Lower bounds from smaller clusters, for charges (+2, −2, +2, −1, −1) of masses (∞, 10, 2, 2, 1) in a plane

Five point charges move in a continuous plane, with H = Σ pᵢ²/2mᵢ + Σᵢ<ⱼ qᵢqⱼ/rᵢⱼ and ħ = 1. Particles 1 to 5 have charges +2, −2, +2, −1, −1 and masses ∞, 10, 2, 2, 1. E is the bottom of the spectrum. Labels such as 12 name groups of particles. Bound E by splitting H.

Bounds are rounded outwards (lower ones down, upper ones up). Gaps, and percentages of them, come from the printed numbers.

If H is split into pieces, E is at least the sum of their ground energies. An attraction −g/r with kinetic energy νk²/2, where the momentum k is conjugate to the separation, has the ground energy −2g²/ν. An isolated pair has ν = 1/mᵢ + 1/mⱼ:
attracting pairs | g | ν | energy alone
12 | 4 | 0.1 | −320
14 | 2 | 0.5 | −16
15 | 2 | 1 | −8
23 | 4 | 0.6 | −160/3
34 | 2 | 1 | −8
35 | 2 | 1.5 | −16/3

Drop the repulsions (13, 24, 25, 45) and divide each particle's kinetic energy equally among its attractions. Rounded down, the pairs get ν₁₂ = 0.05; ν₁₄ = 0.25; ν₁₅ = 0.5; ν₂₃ = 0.2166; ν₃₄ = 5/12; ν₃₅ = 2/3, so E ≥ −2[16/0.05 + 4/0.25 + 4/0.5 + 16/0.2166 + 4/(5/12) + 4/(2/3)] ≥ −867.0. Better, particle 2 gives all to 12; 3 gives all to 23; 4 gives 0.5 to 14 and 0.5 to 34; 5 gives 0.5 to 15 and 0.5 to 35. Then ν₁₂ = 0.1; ν₁₄ = ν₃₄ = 0.25; ν₁₅ = ν₂₃ = ν₃₅ = 0.5, and E ≥ −2[16/0.1 + 2 × 4/0.25 + 2 × 4/0.5 + 16/0.5] = −480.0.

Any combination Σcₙpₙ with cⱼ − cᵢ = 1 (and c₁ = 0) is conjugate to the separation of i and j. A semidefinite program picks
k₁₂ = p₂ + 0.164p₃ + 0.026p₄ + 0.024p₅, ν₁₂ = 0.0992
k₁₄ = 0.001p₂ + 0.071p₃ + p₄ + 0.018p₅, ν₁₄ = 0.321
k₁₅ = 0.022p₃ + 0.006p₄ + p₅, ν₁₅ = 0.554
k₂₃ = −0.036p₂ + 0.964p₃ + 0.129p₄ + 0.117p₅, ν₂₃ = 0.476
k₃₄ = −0.002p₂ − 0.331p₃ + 0.669p₄ − 0.033p₅, ν₃₄ = 0.379
k₃₅ = −0.001p₂ − 0.139p₃ − 0.016p₄ + 0.861p₅, ν₃₅ = 0.59
To three decimals, Σνk² is 0.1p₂² + 0.5p₃² + 0.499p₄² + 0.998p₅², and twice the kinetic energy is 0.1p₂² + 0.5p₃² + 0.5p₄² + p₅². Unrounded, the latter minus the former is positive semidefinite. So E ≥ −2[16/0.0992 + 4/0.321 + 4/0.554 + 16/0.476 + 4/0.379 + 4/0.59] ≥ −463.9.

A triple can also keep part of a repulsion. Each takes a positive part of the kinetic form, which fixes its three ν (rounded here, with their shares of the isolated values; the rest of each is spent in triples that lack that pair). Its energy is at least inf (hφ)/φ for its Hamiltonian h and any φ > 0 (Barta). Here log φ is a polynomial of 255 terms in compactified distances, and Bernstein expansions verify the infimum. With optimized shares:
124: potential −0.92/r₁₂ − 2/r₁₄ + 2/r₂₄, with ν₁₂ = 0.02298 (23%), ν₁₄ = 0.10862 (22%), ν₂₄ = 0.09314 (16%). Its pair 12 alone would have −73.66, and the triple is above −74.39.
125: potential −0.92/r₁₂ − 2/r₁₅ + 2/r₂₅, with ν₁₂ = 0.02301 (23%), ν₁₅ = 0.10873 (11%), ν₂₅ = 0.10072 (9.2%). Its pair 12 alone would have −73.57, and the triple is above −74.33.
123: potential −2.16/r₁₂ − 4/r₂₃ + 4/r₁₃, with ν₁₂ = 0.05401 (54%), ν₂₃ = 0.24643 (41%), ν₁₃ = 0.13927 (28%). Its pair 12 alone would have −172.8, and the triple is above −173.74.
235: potential −0.04/r₃₅, with ν₂₃ = 0.00148 (0.25%), ν₃₅ = 0.03668 (2.4%), ν₂₅ = 0.02345 (2.1%). With one attraction only, the hydrogenic formula in the unrounded ν puts it above −0.0873.
345: potential −2/r₃₄ − 1.96/r₃₅ + 1/r₄₅, with ν₃₄ = 0.9866 (99%), ν₃₅ = 1.4032 (94%), ν₄₅ = 1.3859 (92%). Its pair 34 alone would have −8.109, and the triple is above −10.37.
No attraction goes to 145, 234, 134 or 135. So E ≥ −74.39 − 74.33 − 173.74 − 0.0873 − 10.37 ≥ −333.0.

From above, the separately calculated fragments 345 + 12 give E ≤ −330.1, which 300 correlated Gaussians don't improve. Relative to that energy:
pieces | E ≥ | gap | seconds
pairs, equal shares | −867.0 | 163% | –
pairs, tuned shares | −480.0 | 45% | –
pairs, mixed momenta | −463.9 | 41% | 0.05
triples | −333.0 | 0.88% | 110
Thus −333.0 ≤ E ≤ −330.1, from the row for triples. Triples close 98% of the gap that pairs leave.

The rest is uncertified. The triples' own trial energies add up to −330.4, so up to about 90% of their gap comes from bounding them, and the rest from the splitting. With the repulsions dropped, the best triples would give about −456. The last column is the loss, relative to |E|, of the best splitting without that triple and its copies.
triple | loss without it
124 | 4.7%
125 | 3.0%
123 | 18%
235 | under 0.5%
345 | 1.2%